Ising model on the layered tetragonal lattice: how to share the energy among clusters

The infinite layered tetragonal lattice consists of the integer points (x, y, z), with metric R² = 2x² + 2y² + 3z². Each site has a spin σ = ±1, and H = Σ J σᵢσⱼ − Σ h σᵢ, counting each pair once, with couplings labelled by symmetry class.

class | R² | example | pairs per site
1 | 2 | (0,0,0) to (1,0,0) | 2
2 | 3 | (0,0,0) to (0,0,1) | 1
3 | 4 | (0,0,0) to (1,1,0) | 2
4 | 5 | (0,0,0) to (1,0,1) | 4

Bound the ground-state energy per site, E₀, for (J₁, J₂, J₃, J₄, h) = (5, 2, −2, 1, 21), (5, −2, 3, 2, 29) and (4, 1, 1, 1, 20).

With spatial averages M = ⟨σ⟩ and C = ⟨σᵢσⱼ⟩, the energy per site is E = 2J₁C₁ + J₂C₂ + 2J₃C₃ + 4J₄C₄ − hM. If a cluster's energy ε averages to E over its symmetry images, then E₀ ≥ min ε. Equal shares divide each coefficient by the number of such terms in the cluster. Optimized shares, from a linear program, move weight between terms that are congruent under the lattice's symmetries. Consistent marginals also allow differences of congruent products that are not in H, which average to zero too. Every bound is checked exactly on all states. The clusters need not be nested, and a site's letter also stands for its value.

sites | cluster | terms in M, C₁, C₂, C₃, C₄ | states up to symmetry
7 | a (0,0,−1), b (0,−1,0), c (−1,0,0), d (0,0,0), e (1,0,0), f (0,1,0), g (0,0,1) | 7, 4, 2, 4, 8 | 36
8 | a (0,0,0), b (1,0,0), c (0,1,0), d (1,1,0), e (0,0,1), f (1,0,1), g (0,1,1), k (1,1,1) | 8, 8, 4, 4, 8 | 34
10 | a (0,−1,0), b (−1,0,0), c (0,0,0), d (1,0,0), e (0,1,0), f (0,−1,1), g (−1,0,1), k (0,0,1), l (1,0,1), m (0,1,1) | 10, 8, 5, 8, 8 | 123
12 | a (0,0,0), b (1,0,0), c (0,1,0), d (1,1,0), e (0,0,1), f (1,0,1), g (0,1,1), k (1,1,1), l (0,0,2), m (1,0,2), o (0,1,2), p (1,1,2) | 12, 12, 8, 6, 16 | 378
13 | a (0,0,0), b (1,0,0), c (2,0,0), d (0,1,0), e (1,1,0), f (2,1,0), g (0,2,0), k (1,2,0), l (2,2,0), m (1,0,1), o (0,1,1), p (2,1,1), r (1,2,1) | 13, 12, 4, 12, 12 | 1236

The 8-site cluster can be checked by hand. The table below lists its states up to symmetry, with their sums of the terms in M, C₁, C₂, C₃, C₄, and their energies.
For (5, 2, −2, 1, 21), equal shares for (M, C₁, C₂, C₃, C₄) are (−21/8, 5/4, 1/2, −1, 1/2), which gives ε₁ ≥ −16.
For (5, −2, 3, 2, 29), equal shares are (−29/8, 5/4, −1/2, 3/2, 1), which gives ε₂ ≥ −33/2.
For (4, 1, 1, 1, 20), equal shares are (−5/2, 1, 1/4, 1/2, 1/2), which gives ε₃ ≥ −10.

abcdefgk | sums of its terms | 8ε₁ | 8ε₂ | 4ε₃
++++++++ | 8, 8, 4, 4, 8 | −72 | −56 | −20
+++++++− | 6, 4, 2, 2, 4 | −78 | −86 | −30
++++++−− | 4, 4, 0, 0, 0 | −44 | −76 | −24
+++++−−+ | 4, 0, 0, 4, 0 | −116 | −68 | −32
+++++−−− | 2, 4, −2, 2, −4 | −42 | −18 | −10
++++−−−− | 0, 8, −4, 4, −8 | 0 | 80 | 20
+++−+++− | 4, 0, 4, 0, 0 | −68 | −132 | −36
+++−++−+ | 4, 0, 0, 0, 4 | −68 | −84 | −32
+++−++−− | 2, 0, 2, −2, 0 | −18 | −90 | −22
+++−+−−+ | 2, −4, −2, 2, 4 | −90 | −34 | −26
+++−+−−− | 0, 0, 0, 0, 0 | 0 | 0 | 0
+++−−+++ | 4, 0, 0, 0, 0 | −84 | −116 | −40
+++−−++− | 2, −4, 2, 2, −4 | −106 | −114 | −38
+++−−+−+ | 2, 0, −2, −2, 0 | −34 | −74 | −26
+++−−+−− | 0, 0, 0, 0, −4 | −16 | −32 | −8
+++−−−−+ | 0, 0, −4, 0, 0 | −16 | 16 | −4
+++−−−−− | −2, 4, −2, 2, −4 | 42 | 98 | 30
++−−++−− | 0, 0, 4, −4, 0 | 48 | −64 | −4
++−−+−+− | 0, 0, 0, −4, 0 | 32 | −48 | −8
++−−+−−+ | 0, −4, 0, 0, 0 | −40 | −40 | −16
++−−+−−− | −2, 0, 2, −2, 0 | 66 | 26 | 18
++−−−−++ | 0, 0, −4, −4, 0 | 16 | −32 | −12
++−−−−+− | −2, 0, −2, −2, 0 | 50 | 42 | 14
++−−−−−− | −4, 4, 0, 0, 0 | 124 | 156 | 56
+−−++−−+ | 0, −8, 4, 4, −8 | −128 | −112 | −36
+−−++−−− | −2, −4, 2, 2, −4 | −22 | 2 | 2
+−−+−++− | 0, −8, −4, 4, 8 | −96 | 48 | −12
+−−+−+−− | −2, −4, −2, 2, 4 | −6 | 82 | 14
+−−+−−−− | −4, 0, 0, 4, 0 | 52 | 164 | 48
+−−−+−−− | −4, 0, 4, 0, 0 | 100 | 100 | 44
+−−−−+−− | −4, 0, 0, 0, 4 | 100 | 148 | 48
+−−−−−−+ | −4, 0, 0, 0, 0 | 84 | 116 | 40
+−−−−−−− | −6, 4, 2, 2, 4 | 174 | 262 | 90
−−−−−−−− | −8, 8, 4, 4, 8 | 264 | 408 | 140

For (5, 2, −2, 1, 21), take σ = −1 only where x + y ≡ 0 mod 2 (2-site cell). Its moments (M, C₁, C₂, C₃, C₄) are (0, −1, 1, 1, −1), so E₀ ≤ −16. The table gives a lowest state of each cluster under equal shares, and its lower bounds. Gaps, in brackets, are relative to the ordering energy (a uniformly random configuration’s energy minus this one’s), 16. Consistent marginals gain nothing over optimized shares on these clusters. An entry “same” repeats the bound to its left.

sites | lowest state | equal | optimized
7 | +++−+++ | −27 (69%) | −49/3 (2.1%)
8 | +−−++−−+ | −16 | same
10 | ++−++++−++ | −143/5 (79%) | −16
12 | +−−++−−++−−+ | −16 | same
13 | −+−+−+−+−++++ | −271/13 (30%) | −49/3 (2.1%)

So E₀ = −16. On 7 sites equal shares pick +++−+++, which, averaged over the cluster's symmetries, gives ⟨d⟩ = −1 but ⟨a⟩ = 1, although these are congruent.

For (5, −2, 3, 2, 29), take σ = −1 only at (0,0,0), with periods (0,0,1), (2,0,0), (0,2,0) (4-site cell). Its moments are (1/2, 0, 1, 0, 0), so E₀ ≤ −33/2. Gaps, in brackets, are relative to the ordering energy, 33/2. Consistent marginals gain nothing over optimized shares on these clusters.

sites | lowest state | equal | optimized
7 | ++−+−++ | −143/7 (24%) | −59/3 (19%)
8 | +++−+++− | −33/2 | same
10 | ++−++++−++ | −157/5 (90%) | −59/3 (19%)
12 | +++−+++−+++− | −33/2 | same
13 | −+−+−+−+−++++ | −269/13 (25%) | −33/2

So E₀ = −33/2. On 7 sites equal shares pick ++−+−++, which gives ⟨b⟩ = 0 but ⟨a⟩ = 1.

For (4, 1, 1, 1, 20), take σ = −1 only at (0,0,0), with periods (1,1,1), (1,−1,1), (−1,1,1) (4-site cell). Its moments are (1/2, 0, 0, 0, 0), so E₀ ≤ −10. Gaps, in brackets, are relative to the ordering energy, 10. Consistent marginals gain nothing over optimized shares on these clusters.

sites | lowest state | equal | optimized
7 | +++−+++ | −121/7 (73%) | −31/3 (3.3%)
8 | +++−−+++ | −10 | same
10 | ++−++++−++ | −21 (110%) | −31/3 (3.3%)
12 | +++−−++−+++− | −61/6 (1.7%) | −10
13 | −+−+−+−+−++++ | −177/13 (36%) | −10

So E₀ = −10.

The linear programs for the two largest clusters took 0.2 s on 12 sites and 0.6 s on 13 sites.